Bounds from closed walks for the mass-imbalanced Hubbard model on the tetragonal lattice of chains at n = 1

Spin-½ electrons move on an infinite three-dimensional lattice. The bond vectors, in the lattice basis, are of two types:
  α (chains): (1,0,0), with t↑ = 1, t↓ = 0.6
  β (between chains): (0,1,0), (0,0,1), with t↑ = 0.8, t↓ = 0.48
Each site has six bonds.

  H = Σ_bonds [−t↑ T↑_ij − t↓ T↓_ij] + Σ_sites U d_i,

with T↑_ij = c†_i↑ c_j↑ + h.c., T↓_ij = c†_i↓ c_j↓ + h.c., n_i = n_i↑ + n_i↓ and d_i = n_i↑ n_i↓. Here U = 5. There is n = 1 electron per site, with any magnetization, and e is the ground-state energy per site. What do closed walks prove about e and ⟨d⟩?

Bounds are rounded outwards (lower ones down, upper ones up). Gaps come from the printed bounds, as does the percentage after “at least”, which is rounded down.

The Langer–Mattis bound. The lattice is bipartite, so averaging over particle–hole conjugation makes every ⟨n_iσ⟩ = ½. Then b_iσ = (2n_i,−σ − 1)c_iσ has {b, b†} = 1 and ⟨{c, b†}⟩ = 0, so c and b obey Pauli's principle as two orbitals would. Since d = (c†b + b†c)/4 + n_σ/2, H is quadratic in them apart from U/4 per site, and a level ε of the spin-up hopping matrix gives the block [[ε, 25/32], [25/32, 0]] for spin up and 0.6 times that for spin down, with U shared in the ratio of the hoppings. Filling the negative levels gives
  e ≥ 1.25 − avg √(0.64ε² + 1.5625),
where avg is the mean over that matrix's spectrum. The Fermi sea of the mean hopping in a staggered magnetic field ±Δ has ⟨d_i⟩ = ¼ − m_i², m_i being its staggered shift of ⟨n_i↑⟩. With |U|m² ≥ 2Δm − Δ²/|U|,
  e ≤ 1.25 + Δ²/5 − avg √(0.64ε² + Δ²).

The band is ε = −2 cos k₁ − 1.6 cos k₂ − 1.6 cos k₃. Let w count the walks of j steps to each site, weighted by the product of their t. Then Σw², averaged over the start, is M_2j = avg ε^2j.
  From the origin, by j:
    1: 1 on (−1,0,0), (1,0,0); 0.8 on (0,−1,0), (0,0,−1), (0,0,1), (0,1,0). Σw² = 4.56.
    2: 4.56 on (0,0,0); 1.6 on (−1,−1,0), (−1,0,−1), (−1,0,1), (−1,1,0), (1,−1,0), (1,0,−1), (1,0,1), (1,1,0); 1.28 on (0,−1,−1), (0,−1,1), (0,1,−1), (0,1,1); 1 on (−2,0,0), (2,0,0); 0.64 on (0,−2,0), (0,0,−2), (0,0,2), (0,2,0). Σw² = 51.4656.
    3: 10.68 on (−1,0,0), (1,0,0); 9.408 on 4 sites; 3.84 on 8 sites; 2.4 on 8 sites; 1.92 on 8 sites; 1.536 on 8 sites; 1 on (−3,0,0), (3,0,0); 0.512 on 4 sites. Σw² = 797.6256.
    4: 51.4656 on (0,0,0); 28.032 on 8 sites; 25.1904 on 4 sites; 19.36 on (−2,0,0), (2,0,0); 14.2336 on 4 sites; 7.68 on 8 sites; 6.144 on 16 sites; 3.84 on 8 sites; 3.2 on 8 sites; 2.4576 on 4 sites; 2.048 on 8 sites; 1.6384 on 8 sites; 1 on (−4,0,0), (4,0,0); 0.4096 on 4 sites. Σw² ≈ 14391.
    5: 160.528 on (−1,0,0), (1,0,0); 148.928 on 4 sites; 87.552 on 8 sites; 62.08 on 8 sites; 51.968 on 8 sites; 47.104 on 8 sites; 30.6 on (−3,0,0), (3,0,0); 18.432 on 4 sites; 15.36 on 16 sites; 12.8 on 8 sites; 12.288 on 8 sites; 8.192 on 16 sites; 6.4 on 8 sites; 5.12 on 8 sites; 4 on 8 sites; 3.2768 on 8 sites; 2.048 on 8 sites; 1.6384 on 8 sites; 1 on (−5,0,0), (5,0,0); 0.32768 on 4 sites. Σw² ≈ 283170.
Carried on to j = 6, this gives M_2 = 4.56, M_4 = 51.4656, M_6 = 797.6256, M_8 ≈ 14391, M_10 ≈ 283170 and M_12 ≈ 5892500. Numbers marked ≈ are rounded from exact fractions, which the later steps use.

In x = ε², the square root has negative even derivatives and positive odd ones. So Gauss's quadrature overestimates its mean, and Radau's, with an extra node at x = 0, underestimates it.
  One Gauss node, at M_2: e ≥ 1.25 − √(0.64 × 4.56 + 1.5625) ≥ −0.8669.
  One Radau node, at M_4/M_2 = 5361/475 with weight M_2²/M_4 = 722/1787, and Δ = 2.1: 1.25 + 0.882 − (1065/1787) × 2.1 − (722/1787)√(0.64 × 5361/475 + 4.41) gives e ≤ −0.4975.
More nodes are zeros of the orthogonal polynomials P_(j+1) = εP_j − a_j P_(j−1), with a_j = 4.56, 639/95, ≈7.0673, ≈6.5052, ≈6.8796, ≈6.7628. An equation with ≈ has rounded coefficients, and the nodes solve the exact one. Each sum is of weight × square root, and its bound is certified from unrounded values.
  Gauss, to M_6: x² − 18.354x + 32.227 ≈ 0 at 1.96661 and 16.38701; 0.82016 × 1.67962 + 0.17984 × 3.47134 ≈ 2.00184, so e ≥ −0.7519.
  Radau, to M_8, Δ = 2.1: x² − 24.859x + 105.65 ≈ 0 at 5.44058 and 19.41822; 0.41417 × 2.10000 + 0.48762 × 2.80927 + 0.09821 × 4.10337 ≈ 2.64261, so e ≤ −0.5106.
  Gauss, to M_10: x³ − 31.738x² + 231.91x − 221.71 ≈ 0 at 1.12228, 9.24303 and 21.37308; 0.66529 × 1.51022 + 0.27538 × 2.73460 + 0.05933 × 3.90401 ≈ 1.98941, so e ≥ −0.7395.
  Radau, to M_12, Δ = 2.1: x³ − 38.501x² + 400.03x − 936.17 ≈ 0 at 3.29678, 12.51573 and 22.68864; 0.31609 × 2.10000 + 0.47625 × 2.55342 + 0.16924 × 3.52421 + 0.03842 × 4.35095 ≈ 2.64346, so e ≤ −0.5114.
Walks of 16 steps give −0.7373 ≤ e ≤ −0.5115, and of 24 steps give −0.7368 ≤ e ≤ −0.5115, and of 32 steps give −0.7367 ≤ e ≤ −0.5115, in 0.1 s. By Radau's rule the lower formula is at most −0.7366.

Anderson's bound instead spreads one cell of H − μN over equivalent terms of an operator h on the sites 011 101 110 111 112 211, numbered from 1, and takes its lowest level over all particle numbers. Sites are named by position, so 100 is the site at (1,0,0). The best weights, at μ = 2.5, round to
  h = −0.6(T↓_14 + T↓_46)/2 − 0.96(T↓_24 + T↓_34 + T↓_45)/3 − (T↑_14 + T↑_46)/2 − 1.6(T↑_24 + T↑_34 + T↑_45)/3 + 5 d_4 − 2.5 n_4.
With 0, 1, 2, … electrons the lowest levels are about 0.00, −2.96, −3.492, −3.492, −3.492, −3.492, −3.492, −3.492, −3.492, −3.492, −3.492, −2.96, 0.00. The proved minimum gives e ≥ −3.4922 + 2.5 = −0.9922.
Below, U varies, and the best bounds' gap is relative to |upper bound|.
U | Langer–Mattis | cluster | upper bound | gap
1.25 | −1.1525 | −1.5749 | −1.0814 | 6.6%
2.5 | −0.9745 | −1.3385 | −0.8181 | 19%
5 | −0.7367 | −0.9922 | −0.5115 | 44%
10 | −0.4815 | −0.5997 | −0.2804 | 72%
20 | −0.2741 | −0.2797 | −0.1443 | 90%
The cluster is better in no row. At large U the two formulas tend to −5.8368/|U| and −2.9184/|U|.

At U = 5, a Hartree–Fock state in a doubled cell (local spins up to 0.41, hardly any net spin, densities that differ by up to 0.08 on equivalent sites) improves the upper bound to −0.5215, so at least 4% of the gap between the two 32-step bounds lies on the upper side. Thus −0.7367 ≤ e ≤ −0.5215. The lower bound comes from walks of 32 steps, by a separate certificate that is not shown. Since e is concave in U with slope ⟨d⟩, the chord to U = 20 gives ⟨d⟩ ≥ (−0.2741 + 0.5215)/15 ≥ 0.016, and that to U = 1.25 gives ⟨d⟩ ≤ (−0.5215 + 1.1525)/3.75 ≤ 0.169. Uncertified, the lower formula's slope is 0.074, and the best trial state has 0.079.